Local-energy lower bounds in the singlet M = 0⁻ sector of charges −1, −1, +2 with masses 1, 1, 3 in a plane

Particles 1, 2 and 3 have charges −1, −1, +2 and masses 1, 1, 3, and move in a continuous plane, with 1/r potentials. The first two are identical, with spin ½. With ħ = 1,
H = p₁²/2 + p₂²/2 + p₃²/6 − 2/r₁ − 2/r₂ + 1/r₁₂,
where r₁ and r₂ are measured from particle 3 and p₃ = −p₁ − p₂.
The singlet M = 0⁻ sector has angular momentum 0, odd parity under reflection and symmetry in the positions of 1 and 2. It has no s orbitals, so its continuum starts at E∞ = −2/3, the 2p energy of the pair (1, 3), whose reduced mass is 0.75. Bound the bottom E₁ of its spectrum from below without knowing any higher level, with gaps relative to the binding energy B = E∞ − E₁.

Bounds and the final range are rounded outwards (lower ends down, upper ends up). Gaps come from the printed numbers.

Barta's inequality. Every function of the sector is A times a function of r₁, r₂, r₁₂, with A = x₁y₂ − y₁x₂. Exchange symmetry forces a node on r₁ = r₂. Take φ = N exp(−S) with N = A(r₂² − r₁²), which needn't be normalizable. Writing ψ = φf gives ⟨H⟩ = ∫ |φ|² Σᵢ|∇ᵢf|²/(2mᵢ) + ⟨Hφ/φ⟩, so E₁ is at least the infimum of the local energy Hφ/φ = V + Σᵢ(ΔᵢS − |∇ᵢS|² + 2∇ᵢS·∇ᵢN/N)/(2mᵢ), as the kinetic energy annihilates N. The poles of the potential V cancel if S's slope in each distance is exactly that pair's reduced mass times its attraction, divided by ½ (in a plane) plus the order of N's zero where that pair meets, here 0.75 × 2/1.5 and −0.5 × 1/2.5. That gives S₀ = r₁ + r₂ − 0.2r₁₂ and, with θᵢ the angle at particle i,
Hφ/φ = −103/75 + 0.2 cos θ₁ + 0.2 cos θ₂ − (1/3) cos θ₃ + (8/3 + (2/3) cos θ₃)/(r₁ + r₂),
whose last term is positive and vanishes far out. The rest is least on a straight line, since a stationary triangle would need all three cosines' coefficients to share a strict sign. With particle 1, 2 or 3 in the middle it is −128/75, −128/75 or −0.64, so E₁ ≥ −128/75. Dropping the repulsion and p₃² gives −272/225, which is better. From above, 142 Hylleraas terms give E₁ ≤ −0.752932, which sets the scale B ≈ 0.08627.

Cubic corrections. Take S = S₀ + P/(ℓ² + r₁² + r₂²) with ℓ = 10, where the cubic P leaves those slopes unchanged wherever two particles meet. Hφ/φ is concave in P, so the best P solves a convex problem. Its terms were dropped one at a time, always the one least missed on a sample of triangles. The table admits them in the reverse order, and gives the best bound so far:
term added | E₁ ≥ | gap/B
(r₁³ + r₂³) | −1.335 | 6.7
(r₁ + r₂)(r₁r₂ − r₁₂²) | −1.04 | 3.3
r₁₂² | −0.957 | 2.4
r₁₂³ | −0.894 | 1.6
[r₁r₂(r₁ + r₂ − r₁₂) + r₁₂(r₁² + r₂²)/2] | −0.876 | 1.4
(r₁² + r₂²) | −0.876 | 1.4
With all the terms, ℓ = 2 gives −0.949, ℓ = 5 gives −0.904 and ℓ = 30 gives −0.963.

Certificates. Clearing denominators turns Hφ/φ − E into a polynomial of degree 12, and its Bernstein coefficients are checked to be nonnegative on boxes of size and shape that cover all triangles, however large. With P's coefficients rounded, which can cost a little,
P = −0.76(r₁³ + r₂³) proves E₁ ≥ −1.335;
P = −0.34(r₁³ + r₂³) − 0.16(r₁ + r₂)(r₁r₂ − r₁₂²) proves E₁ ≥ −1.046;
P = 1.35r₁₂² − 0.775(r₁³ + r₂³) − 0.2r₁₂³ − 0.326(r₁ + r₂)(r₁r₂ − r₁₂²) + 0.169[r₁r₂(r₁ + r₂ − r₁₂) + r₁₂(r₁² + r₂²)/2] proves E₁ ≥ −0.876. On a few triangles, the local energy of S₀ compares as follows with that for the last P, whose three parts use the unrounded slopes:
r₁, r₂, r₁₂ | Hφ/φ for S₀ | S's three slopes | V | terms linear in S | quadratic term | Hφ/φ
3, 6, 6 | −0.92 | 0.866, 0.532, 0.0108 | −0.83 | 0.74 | −0.73 | −0.82
3, 6, 9 | −0.42 | 0.930, 0.591, 0.00188 | −0.89 | 0.70 | −0.63 | −0.82
6, 9, 12 | −0.81 | 0.742, 0.386, 0.0955 | −0.47 | 0.20 | −0.53 | −0.80
6, 30, 30 | −1.11 | 1.05, 0.119, 0.0836 | −0.37 | 0.36 | −0.78 | −0.79
9, 12, 15 | −0.97 | 0.633, 0.321, 0.144 | −0.32 | 0.09 | −0.45 | −0.68
18, 24, 30 | −1.03 | 0.638, 0.271, 0.166 | −0.16 | 0.03 | −0.45 | −0.58

What holds the cubic bound down at ℓ = 10. The dual optimum (uncertified) is a distribution over the triangles where Hφ/φ is least, here with r₁ ≤ r₂. Each row merges nearby triangles and shows the heaviest:
weight | r₁, r₂, r₁₂
42% | 7.4, 23.6, 29.7
32% | infinitely large, as ≈ 0 : 1.00 : 1.00 (flat)
26% | 1.08, 4.97, 3.89 (flat)
< 1% | all others

Higher degrees. Take S = S₀ + P/(ℓ² + r₁² + r₂²)ⁿ, with P of degree 2n + 1 and ℓ from a coarse scan:
n | coefficients | ℓ | E₁ ≥ | gap/B | seconds
1 | 6 | 10 | −0.876 | 1.4 | 0.3
2 | 23 | 20 | −0.7625 | 0.11 | 2
3 | 55 | 10 | −0.753856 | 0.011 | 10
4 | 106 | 7 | −0.75313 | 0.0023 | 40
So −0.75313 ≤ E₁ ≤ −0.752932. The binding energy lies between 0.086265 and 0.086464.